Delsarte–Yudin bounds for 133 particles on the sphere S⁴ with the Yukawa repulsion exp(−2r)/r

N = 133 classical particles lie on the unit sphere in ℝ⁵, and r is the chord between two. The energy E sums exp(−2r)/r over all 8778 pairs, and E₀ is its minimum.

Bounds are rounded outwards (lower ones down, upper ones up). Gaps come from the printed bounds, and shares of the gap are rounded so that they add up.

Write exp(−2r)/r as f(t), with t = x·y = 1 − r²/2. The zonal polynomials of S⁴ are P₁ = t, P₂ = (5t² − 1)/4, P₃ = (7t³ − 3t)/4, P₄ = (21t⁴ − 14t² + 1)/8, P₅ = (33t⁵ − 30t³ + 5t)/8, P₆ = (429t⁶ − 495t⁴ + 135t² − 5)/64, P₇ = (715t⁷ − 1001t⁵ + 385t³ − 35t)/64, … By the addition theorem, each structure factor S_k = 1 + (2/133) Σ_pairs P_k(t) is a sum of squares. For h = Σ c_k P_k,
E = 8844.5 c₀ − 66.5 h(1) + Σ_pairs (f − h) + 66.5 Σ_(k≥1) c_k S_k,
so E₀ ≥ 8844.5 c₀ − 66.5 h(1) if h ≤ f and c₁, c₂, … ≥ 0.

Where should h touch f? The uniform moments are ⟨t^j⟩ = 0, 1/5, 0, 3/35, 0, 1/21, 0, 1/33, 0, … If S₁ to S_m vanished, a particle's 132 partners would have Σ t^j = 133⟨t^j⟩ − 1 = −1, 128/5, −1, 52/5, −1, 16/3, −1, 100/33, −1, … up to j = m. Rule m, the Gauss or Radau quadrature for these sums, puts w partners at each root t of a polynomial. As f's derivatives are nonnegative, its Hermite interpolant there is an h ≤ f. Each has c_k ≥ 0, and proves E₀ ≥ 66.5 Σ w f. The last column is the rule's own 1 + Σ w P_(m+1)(t), which no real configuration can make negative. All entries are calculated from the unrounded t and w.
m | polynomial | t (w) | f(t) | lower bound | S_(m+1)
1 | 132t + 1 | −0.008 (132) | 0.04119 | 361 | −32
2 | (t + 1)(655t − 123) | −1 (21.71), 0.188 (110.29) | 0.009158, 0.06132 | 462 | −35
3 | 635t² + 20t − 123 | −0.456 (64.78), 0.425 (67.22) | 0.01930, 0.1091 | 570.8 | −14
4 | (t + 1)(861t² − 206t − 123) | −1 (6.37), −0.277 (75), 0.516 (50.63) | 0.009158, 0.02561, 0.1421 | 610.0 | −15
5 | 791t³ + 70t² − 319t − 10 | −0.666 (29.28), −0.031 (68.8), 0.608 (33.92) | 0.01423, 0.03939, 0.1925 | 642.1 | −7.1
6 | (t + 1)(309t³ − 63t² − 103t + 9) | −1 (2.43), −0.530 (40.42), 0.085 (62.07), 0.649 (27.08) | 0.009158, 0.01730, 0.04939, 0.2230 | 653.55 | −6.6
7 | 249t⁴ + 60t³ − 146t² − 20t + 9 | −0.783 (13.47), −0.338 (45.73), 0.201 (51.07), 0.680 (21.73) | 0.01212, 0.02319, 0.06307, 0.2524 | 660.24 | −2.2
8 | (t + 1)(297t⁴ + 12t³ − 162t² − 4t + 9) | −1 (0.89), −0.702 (18.83), −0.264 (45.33), 0.238 (46.6), 0.688 (20.35) | 0.009158, 0.01353, 0.02617, 0.06855, 0.2607 | 661.49 | 0.81
At m = 9, 132t⁵ + 165t⁴ − 60t³ − 90t² + 5 has a root outside (−1, 1). Rule 8 has S₁₀ = 7.8, S₁₁ = −0.75, S₁₂ = −2.3, S₁₃ = 0.48, S₁₄ = 2.4.

For an explicit h of degree 6, round the nodes to −1, −0.5, −0.5, 0.1, 0.1, 0.6, 0.6 (doubled where h is tangent). Calculated unrounded and shown to 5 decimals, f's divided differences are
order 0: 0.00916, 0.01807, 0.01807, 0.05094, 0.05094, 0.18688, 0.18688
order 1: 0.01783, 0.02689, 0.05477, 0.10423, 0.27189, 0.65148
order 2: 0.01813, 0.04647, 0.08243, 0.33532, 0.75918
order 3: 0.02577, 0.05992, 0.2299, 0.84773
order 4: 0.03105, 0.15453, 0.56166
order 5: 0.07718, 0.37012
order 6: 0.18309
h = 0.00916 + 0.01783(t + 1) + 0.01813(t + 1)(t + 0.5) + 0.02577(t + 1)(t + 0.5)² + 0.03105(t + 1)(t + 0.5)²(t − 0.1) + 0.07718(t + 1)(t + 0.5)²(t − 0.1)² + 0.18309(t + 1)(t + 0.5)²(t − 0.1)²(t − 0.6)
= 0.04163 + 0.08279t + 0.09475t² + 0.06032t³ + 0.12968t⁴ + 0.29688t⁵ + 0.18309t⁶
= 0.08042 + 0.17933 P₁ + 0.21154 P₂ + 0.18869 P₃ + 0.12988 P₄ + 0.07197 P₅ + 0.02731 P₆.
Here f − h = (t + 1)(t + 0.5)²(t − 0.1)²(t − 0.6)² f⁽⁷⁾(ξ)/5040 ≥ 0, h(1) = 0.8891 and E₀ ≥ 652.

Rule 8 violates S₁₁ ≥ 0. Linear programs go further, with h ≤ f proved in interval arithmetic.
degree | k > 8 held at S_k ≈ 0 | nearest shells t (w) with w ≥ 0.01, uncertified | lower bound | next S_k ≤ −0.002 (k ≤ 26) | seconds
11 | 11 | −0.26 (45.1), 0.239 (46.39), 0.688 (20.31) | 661.51 | S₁₂ = −3.0 | 0.07
12 | 11, 12 | −0.158 (30.74), 0.256 (43.02), 0.69 (19.92) | 661.74 | S₁₃ = −1.6 | 0.07
13 | 11, 12, 13 | −0.064 (23.69), 0.271 (39.52), 0.691 (19.65) | 661.86 | S₁₄ = −0.91 | 0.09
14 | 11, 12, 13, 14 | −0.015 (21.96), 0.28 (37.26), 0.692 (19.54) | 661.91 | S₂₁ = −0.25 | 0.1
26 | 11, 12, 13, 14, 21 | −0.01 (21.55), 0.28 (37.07), 0.692 (19.54) | 661.91 | – | 0.1

The best of 431 numerical descents has, numerically, 133 inequivalent sites, with t from −0.963 to 0.773. Its verified energy gives 661.91 ≤ E₀ ≤ 663.49. Random positions average 795.8, so the correlation energy (the amount that the upper bound saves) is 132.3. Relative to the correlation energy, the gap is 229% at degree 1, 152% at 2, 70% at 3, 40% at 4, 16% at 5, 7.5% at 6, 2.5% at 7, 1.5% at 8, 1.5% at 11, 1.3% at 12, 1.2% at 13, 1.2% at 14 and 1.2% at 26.

Of the remaining gap of 1.58, Σ (f − h) supplies 56.6% (all shares are uncertified, and from unrounded values). Here the trial's pairs are assigned to the relaxed optimum's nearest shell in t:
r | partners, relaxed | partners, trial | share of gap
0.785 | 19.5 | 20.56 | 48.2%
1.200 | 37.1 | 35.86 | 7.3%
1.421 | 21.6 | 23.34 | 0.5%
1.621 | 29.4 | 18.53 | 0.1%
1.667 | 6.87 | 18.09 | 0.1%
1.839 | 13.8 | 9.23 | 0.1%
1.915 | 3.31 | 6.17 | 0.2%
1.999 | 0.51 | 0.23 | 0.1%
The S_k supply 43.4%, with 9.2% from those that the next table leaves out. Forbidding P_k at degree 26 adds the last column to the relative gap. A 0 means zero within the solvers' tolerance.
k | c_k | relaxed S_k | trial S_k | share of gap | loss
1 | 0.192 | 0 | 4.3×10⁻⁷ | under 0.1% | 377%
2 | 0.243 | 0 | 0.00013 | 0.1% | 199%
6 | 0.0775 | 0 | 0.0082 | 2.7% | 13%
7 | 0.0346 | 0 | 0.053 | 7.9% | 5.0%
8 | 0.00939 | 0 | 0.22 | 8.7% | 0.43%
9 | 0 | 2.1 | 3.2 | 0% | 0
10 | 0 | 5.0 | 2.4 | 0% | 0
11 | 0.00251 | 0 | 0.67 | 7.1% | 0.093%
12 | 0.00364 | 0 | 0.50 | 7.7% | 0.29%

No slack term can exceed the gap, so a ground state has every r ≥ 0.23 (by interval bounds on the last f − h; the trial's least is 0.674) and S₁ ≤ 1.58/(66.5c₁) ≤ 0.13, or |Σx| ≤ 4.2.